How a potential on N1 polarizes the rest of 3,4-dimethylenepyrrole

3,4-Dimethylenepyrrole, C₆H₇N, is the planar ring NH–CH–C(CH₂)–C(CH₂)–CH, numbered 1 to 5 in that order, with C6 on C3 and C7 on C4. The ring atoms lie on a circle in the yz plane, with z pointing from its centre to N1 and numbers increasing from +z towards +y, and outside bonds are radial (120° angles within substituents). Its bonds, and their symmetric copies, are N1–C2 = 1.35, C2–C3 = 1.44, C3–C4 = 1.51, C3–C6 = 1.36, N–H = 1.01 and C–H = 1.09 Å. Ĥ is the Coulomb Hamiltonian of 8 π electrons (42 more are frozen) in 7 orbitals: π₁² π₂² π₃² π₄² of Hartree–Fock (RHF) in cc-pVDZ, and the 3 virtual π combinations closest to the STO-3G space. Its rounded integrals define a finite-basis problem, not the continuum one. Energies are in Eh, with totals counted from E(RHF) = −285.624 Eh. The Fock levels are π₁ −0.580 (50% on N1), π₂ −0.407 (25% each on C3 and C4), π₃ −0.360, π₄ −0.199 (29% each on C2 and C5), π₅ 0.143 (24% each on C6 and C7), π₆ 0.327 (20% each on C2 and C5) and π₇ 0.425 (32% each on C3 and C4). Percentages are uncertified weights of orbitals on atoms and, below, of vectors in excitations i → a of the RHF determinant (only the largest are listed).

ψ is the lowest of 254 ¹A₁ states (in C₂v), with energy E₀. Let O_b be the number of π electrons on atom b, in Löwdin-orthogonalized projections of the valence STO-3G functions. Adding −εO_a to Ĥ, where a is N1, changes ⟨O_b⟩ by εR_b to first order. Bound R_b, first when b is C6. Bounds are rounded outwards. Widths are taken from the printed bounds; other table entries, intermediate steps and diagnostics use unrounded values.

As an exception, the self-response's ratio to the uncoupled one comes from the printed numbers. Its range is rounded outwards.

R_b = 2⟨f|K⁻¹|g⟩, where K = Ĥ − E₀, and f and g are the parts of O_aψ and O_bψ orthogonal to ψ. An untimed diagonalization, then verified, supplies ψ and the gap in K ⪰ Δ for each symmetry in which f has a part:
symmetry | states | lowest state | Δ | f consists of | ‖f‖ | ‖g‖ | ⟨f, g⟩
¹A₁ | 253 | 34% π₄² → π₅² | 0.223 | 35% π₁ → π₅ and 27% π₁ → π₆ | 0.5902 | 0.3603 | −0.0126

For any x and y, with residuals r = f − Kx and s = g − Ky, J = ⟨f, y⟩ + ⟨x, s⟩ is off by ⟨r|K⁻¹|s⟩. As ‖2K⁻¹ − 1/Δ‖ ≤ 1/Δ, R_b lies in 2J + (⟨r, s⟩ ± ‖r‖‖s‖)/Δ (Barnsley–Robinson). With x = y = 0 this is (−0.01261 ± 0.5902×0.3603)/0.223 ≈ [−1.02, 0.90]. Taking x = f/ω, with f's mean excitation energy ω = 0.499, and y likewise, gives −0.0924 + (−0.003299 ± 0.1713×0.06759)/0.223 ≈ [−0.16, −0.05]. Later rows make J stationary in larger spaces: the span of O_cψ over all atoms c, or excitations of the determinant. Widths are relative to the uncertified R_b = −0.114.
x and y | dimension | ms | 2J | centre shift | ± | R_b | relative width | R_a
x = y = 0 | 0 | 0.7 | 0 | −0.057 | 0.954 | [−1.02, 0.90] | 1680% | [0.00, 3.13]
x ∝ f, y ∝ g | 1 | 0.9 | −0.092 | −0.015 | 0.052 | [−0.16, −0.05] | 96% | [1.39, 1.67]
span of all O_cψ | 3 | 1 | −0.0998 | −0.0108 | 0.0344 | [−0.146, −0.076] | 61% | [1.40, 1.66]
singles | 6 | 1 | −0.067 | −0.051 | 0.497 | [−0.62, 0.38] | 877% | [0.96, 2.64]
up to doubles | 48 | 2 | −0.096 | −0.033 | 0.386 | [−0.52, 0.26] | 684% | [1.26, 2.50]
up to triples | 130 | 2 | −0.109 | −0.013 | 0.064 | [−0.19, −0.05] | 123% | [1.47, 1.80]
up to quadruples | 217 | 2 | −0.1138 | −0.0007 | 0.0173 | [−0.132, −0.097] | 31% | [1.523, 1.572]
up to quintuples | 247 | 3 | −0.11389 | −0.00049 | 0.00098 | [−0.1154, −0.1134] | 1.8% | [1.5285, 1.5369]

The 3 vectors made from the correlated ψ give an interval 11 times narrower than the 48 excitations of the determinant.

For all atoms, beside the uncertified sum over uncoupled RHF orbitals:
b | bonds from N1 | ⟨f, g⟩ | uncoupled | x ∝ f, y ∝ g | span of all O_cψ | up to quintuples | first of all the trial spaces to fix the sign
N1 | 0 | 0.3484 | 1.188 | [1.39, 1.67] | [1.40, 1.66] | [1.5285, 1.5369] | x ∝ f, y ∝ g
C2, C5 | 1 | −0.1610 | −0.491 | [−0.74, −0.59] | [−0.74, −0.60] | [−0.6732, −0.6695] | x ∝ f, y ∝ g
C3, C4 | 2 | −0.0006 | 0.006 | [−0.032, 0.058] | [−0.028, 0.053] | [0.0184, 0.0204] | up to quintuples
C6, C7 | 3 | −0.0126 | −0.109 | [−0.16, −0.05] | [−0.146, −0.076] | [−0.1154, −0.1134] | x ∝ f, y ∝ g

The signs provably alternate with the number of bonds. By the best bounds on R_a, the self-response is 1.28 to 1.30 times the uncoupled one.